A sum of squares for the XY model in a field on a star with four arms

Each site has a spin ½ with Pauli matrices X, Y, Z, and a string is a product of these. Enclose the lowest eigenvalue E₀ of
  (a) H = 3X₁X₂ + 3X₁X₃ + 3X₁X₄ + 3X₁X₅ − Y₁Y₂ − Y₁Y₃ − Y₁Y₄ − Y₁Y₅ − Z₁ − 2Z₂ − 2Z₃ − 2Z₄ − 2Z₅
  (b) H = 3X₁X₂ + 3X₁X₃ + 3X₁X₄ + 3X₁X₅ + 2Y₁Y₂ + 2Y₁Y₃ + 2Y₁Y₄ + 2Y₁Y₅ − 4Z₁ − Z₂ − 4Z₃ − Z₄ − Z₅

Bounds are rounded outwards (lower ones down, upper ones up). Unless stated otherwise, percentages come from the rounded numbers as printed.

(a) Giving each term its own lowest eigenvalue, E₀ ≥ −25. The aim is to write the energy as a constant plus squares A†A, whose means cannot be negative. H is unchanged by the site permutations (2 3 4 5) and (2 3). Average the ground state over the group that these generate, and write ≃ between operators that then have equal means. Then H ≃ 12X₁X₂ − 4Y₁Y₂ − Z₁ − 8Z₂. In A†A, two strings with real coefficients leave a cross term only if they commute, and a relative factor i reverses that. Take
  A₁ = 2 − 10Z₁ − 3iX₁Y₂ − 3iX₁Y₃ − 4iY₁X₄ − 8iY₁X₅ + 3iZ₁X₄Y₅ − 2Y₂Y₃
    A₁†A₁ = 215 − 40Z₁ + 10Y₂Y₃ − 60Y₁Y₂ − 60Y₁Y₃ + 80X₁X₄ + 160X₁X₅ + 40Z₁Y₂Y₃ + 64X₄X₅ + 48X₁X₄Z₅ ≃ 215 − 40Z₁ + 10Y₂Y₃ − 120Y₁Y₂ + 240X₁X₂ + 40Z₁Y₂Y₃ + 64X₂X₃ + 48X₁Z₂X₃
  A₂ = 10Z₁ + 6iY₁X₃ + iX₁Y₄ + 2iZ₁Y₃X₄ − 8Z₁Z₃ − Y₂Y₃
    A₂†A₂ = 206 + 120X₁X₃ − 20Y₁Y₄ − 160Z₃ − 20Z₁Y₂Y₃ − 24X₁Z₃X₄ − 12Y₁Y₂Z₃ − 4Y₁Y₃Z₄ + 16Y₁Z₃Y₄ − 32X₃X₄ ≃ 206 + 120X₁X₂ − 20Y₁Y₂ − 160Z₂ − 20Z₁Y₂Y₃ − 24X₁Z₂X₃ − 32X₂X₃
Let W = A₁†A₁ + 2A₂†A₂, and compare it with the energy term by term:
operator | coefficient in W | in 40H
X₁X₂ | 240 + 2·120 = 480 | 480
Y₁Y₂ | −120 + 2·(−20) = −160 | −160
Z₁ | −40 | −40
Z₂ | 2·(−160) = −320 | −320
Y₂Y₃ | 10 | 0
Z₁Y₂Y₃ | 40 + 2·(−20) = 0 | 0
X₂X₃ | 64 + 2·(−32) = 0 | 0
X₁Z₂X₃ | 48 + 2·(−24) = 0 | 0
1 | 215 + 2·206 = 627 | 0
So 40H ≃ W − 627 − 10Y₂Y₃. As ⟨W⟩ ≥ 0 and no string's mean exceeds 1 in size, E₀ ≥ (−627 − 10)/40 = −15.925.

For an upper bound, start from the state with Z₁ = Z₂ = Z₃ = Z₄ = Z₅ = 1. With c = cos θ and s = sin θ, U = exp(iθG/2) has U†PU = cP + i·sPG if P anticommutes with G. Apply U in turn for
  G = X₁Y₄, c₁ = 3/5, s₁ = 4/5
  G = X₁Y₂, c₂ = 21/29, s₂ = 20/29
  G = X₁Y₅, c₃ = 21/29, s₃ = 20/29
  G = X₁Y₃, c₄ = 21/29, s₄ = 20/29
Only products of the fixed strings have nonzero means in the starting state, so ⟨X₁X₂⟩ = −s₂ = −20/29, ⟨X₁X₃⟩ = −s₄ = −20/29, ⟨X₁X₄⟩ = −s₁ = −4/5, ⟨X₁X₅⟩ = −s₃ = −20/29, ⟨Y₁Y₂⟩ = c₁s₂c₃c₄ = 5292/24389, ⟨Y₁Y₃⟩ = c₁c₂c₃s₄ = 5292/24389, ⟨Y₁Y₄⟩ = s₁c₂c₃c₄ = 37044/121945, ⟨Y₁Y₅⟩ = c₁c₂s₃c₄ = 5292/24389, ⟨Z₁⟩ = c₁c₂c₃c₄ = 27783/121945, ⟨Z₂⟩ = c₂ = 21/29, ⟨Z₃⟩ = c₄ = 21/29, ⟨Z₄⟩ = c₁ = 3/5, ⟨Z₅⟩ = c₃ = 21/29. This gives ⟨H⟩ = 3·(−20/29) + 3·(−20/29) + 3·(−4/5) + 3·(−20/29) − 5292/24389 − 5292/24389 − 37044/121945 − 5292/24389 − 27783/121945 − 2·(21/29) − 2·(21/29) − 2·(3/5) − 2·(21/29) ≤ −15.3342.

Hence −15.925 ≤ E₀ ≤ −15.3342, a gap of 3.9% of the trial energy's depth below the spectrum's mean (at 0). Numerically (uncertified) E₀ ≈ −15.4417, so the lower bound has 82% of the slack. Of the unrounded lower bound's slack in the ground state, in shares rounded to add up, the squares in turn hold 17%, 30%, and the leftover terms 53%.

(b) Term by term, E₀ ≥ −31. H is unchanged by the site permutations (2 4 5) and (2 4). Average the ground state over the group that these generate, and write ≃ between operators that then have equal means. Then H ≃ 9X₁X₂ + 3X₁X₃ + 6Y₁Y₂ + 2Y₁Y₃ − 4Z₁ − 3Z₂ − 4Z₃. Take
  A₁ = 6 + 9X₁X₃ + 3Y₁Y₄ − 3Z₁ + 8iX₁Y₃ − iX₁Y₅
    A₁†A₁ = 200 + 108X₁X₃ + 36Y₁Y₄ − 36Z₁ − 144Z₃ + 48Z₁Y₃Y₄ − 6Z₁Y₄Y₅ + 48Y₁Y₃ − 6Y₁Y₅ − 16Y₃Y₅ ≃ 200 + 108X₁X₃ + 30Y₁Y₂ − 36Z₁ − 144Z₃ + 48Z₁Y₂Y₃ − 6Z₁Y₂Y₄ + 48Y₁Y₃ − 16Y₂Y₃
  A₂ = 8Z₁ − 2iX₁Y₂ − iX₁Y₃ + 3iY₁X₄ − 2iX₁Y₄ + 4iY₁X₅ + 2iZ₁Y₂X₄ − 2iZ₁X₄Y₅ − 2Y₂Y₃ − 2X₂X₅
    A₂†A₂ = 114 + 32Y₁Y₂ + 16Y₁Y₃ + 48X₁X₄ + 32Y₁Y₄ + 64X₁X₅ − 32Z₁Y₂Y₃ − 32Z₁X₂X₅ + 4Y₂Y₃ + 8Y₂Y₄ − 8X₁Z₂X₅ + 4Y₃Y₄ − 12Z₁Z₄ + 24X₄X₅ + 8Y₁Y₂Z₄ − 8Y₁Z₄Y₅ + 16X₁X₄Z₅ − 8Y₂Y₅ + 8Z₁Z₂X₄X₅ − 8Z₁X₂X₄Z₅ ≃ 114 + 64Y₁Y₂ + 16Y₁Y₃ + 112X₁X₂ − 32Z₁Y₂Y₃ − 32Z₁X₂X₄ + 8Y₂Y₃ + 8X₁Z₂X₄ − 12Z₁Z₂ + 24X₂X₄
  A₃ = 9 + 7Y₁Y₄ − 12Z₁ + 2iX₁Y₂ − 12iY₁X₄ + 2Z₁Z₂ − 4X₂X₄
    A₃†A₃ = 442 + 126Y₁Y₄ − 216Z₁ + 36Z₁Z₂ − 72X₂X₄ + 28Z₁Y₂Y₄ − 168Z₄ + 48Y₁Y₂ + 288X₁X₄ − 48Z₂ + 96Z₁X₂X₄ − 32X₁Z₂X₄ ≃ 442 + 174Y₁Y₂ − 216Z₁ + 36Z₁Z₂ − 72X₂X₄ + 28Z₁Y₂Y₄ − 216Z₂ + 288X₁X₂ + 96Z₁X₂X₄ − 32X₁Z₂X₄
Let W = 2A₁†A₁ + 3A₂†A₂ + A₃†A₃:
operator | in W | in 72H
X₁X₂ | 3·112 + 288 = 624 | 648
X₁X₃ | 2·108 = 216 | 216
Y₁Y₂ | 2·30 + 3·64 + 174 = 426 | 432
Y₁Y₃ | 2·48 + 3·16 = 144 | 144
Z₁ | 2·(−36) − 216 = −288 | −288
Z₂ | −216 | −216
Z₃ | 2·(−144) = −288 | −288
Z₁Y₂Y₃ | 2·48 + 3·(−32) = 0 | 0
Z₁Y₂Y₄ | 2·(−6) + 28 = 16 | 0
Y₂Y₃ | 2·(−16) + 3·8 = −8 | 0
Z₁X₂X₄ | 3·(−32) + 96 = 0 | 0
X₁Z₂X₄ | 3·8 − 32 = −8 | 0
Z₁Z₂ | 3·(−12) + 36 = 0 | 0
X₂X₄ | 3·24 − 72 = 0 | 0
1 | 2·200 + 3·114 + 442 = 1184 | 0
So 72H ≃ W − 1184 + 24X₁X₂ + 6Y₁Y₂ − 16Z₁Y₂Y₄ + 8Y₂Y₃ + 8X₁Z₂X₄. Thus E₀ ≥ (−1184 − 24 − 6 − 16 − 8 − 8)/72 = −623/36 ≥ −17.3056.

For an upper bound, take these blocks side by side (unnormalized, with Z = 1 on ↑):
  5|↑↑⟩ − 4|↑↓⟩ + 4|↓↑⟩ − 2|↓↓⟩ on sites 1 and 5, with ⟨X₁⟩ = 56/61, ⟨Y₁⟩ = 0, ⟨Z₁⟩ = ⟨Z₅⟩ = 21/61, ⟨X₁X₅⟩ = −52/61, ⟨Y₁Y₅⟩ = −12/61
  3|↑⟩ − 2|↓⟩ on site 2, with ⟨X₂⟩ = −12/13, ⟨Y₂⟩ = 0, ⟨Z₂⟩ = 5/13
  3|↑⟩ − |↓⟩ on site 3, with ⟨X₃⟩ = −3/5, ⟨Y₃⟩ = 0, ⟨Z₃⟩ = 4/5
  3|↑⟩ − 2|↓⟩ on site 4, with ⟨X₄⟩ = −12/13, ⟨Y₄⟩ = 0, ⟨Z₄⟩ = 5/13
A term's mean is the product of its parts' means in the blocks. This gives ⟨H⟩ = 3·(56/61)·(−12/13) + 3·(56/61)·(−3/5) + 3·(56/61)·(−12/13) + 3·(−52/61) + 2·(−12/61) − 4·(21/61) − 5/13 − 4·(4/5) − 5/13 − 21/61 ≤ −15.3783.

Hence −17.3056 ≤ E₀ ≤ −15.3783, a gap of 13% of the trial energy's depth below the spectrum's mean (at 0). Numerically E₀ ≈ −16.2913, so the lower bound has 53% of the slack. The squares hold 18%, 24%, 12%, and the leftover terms 46%.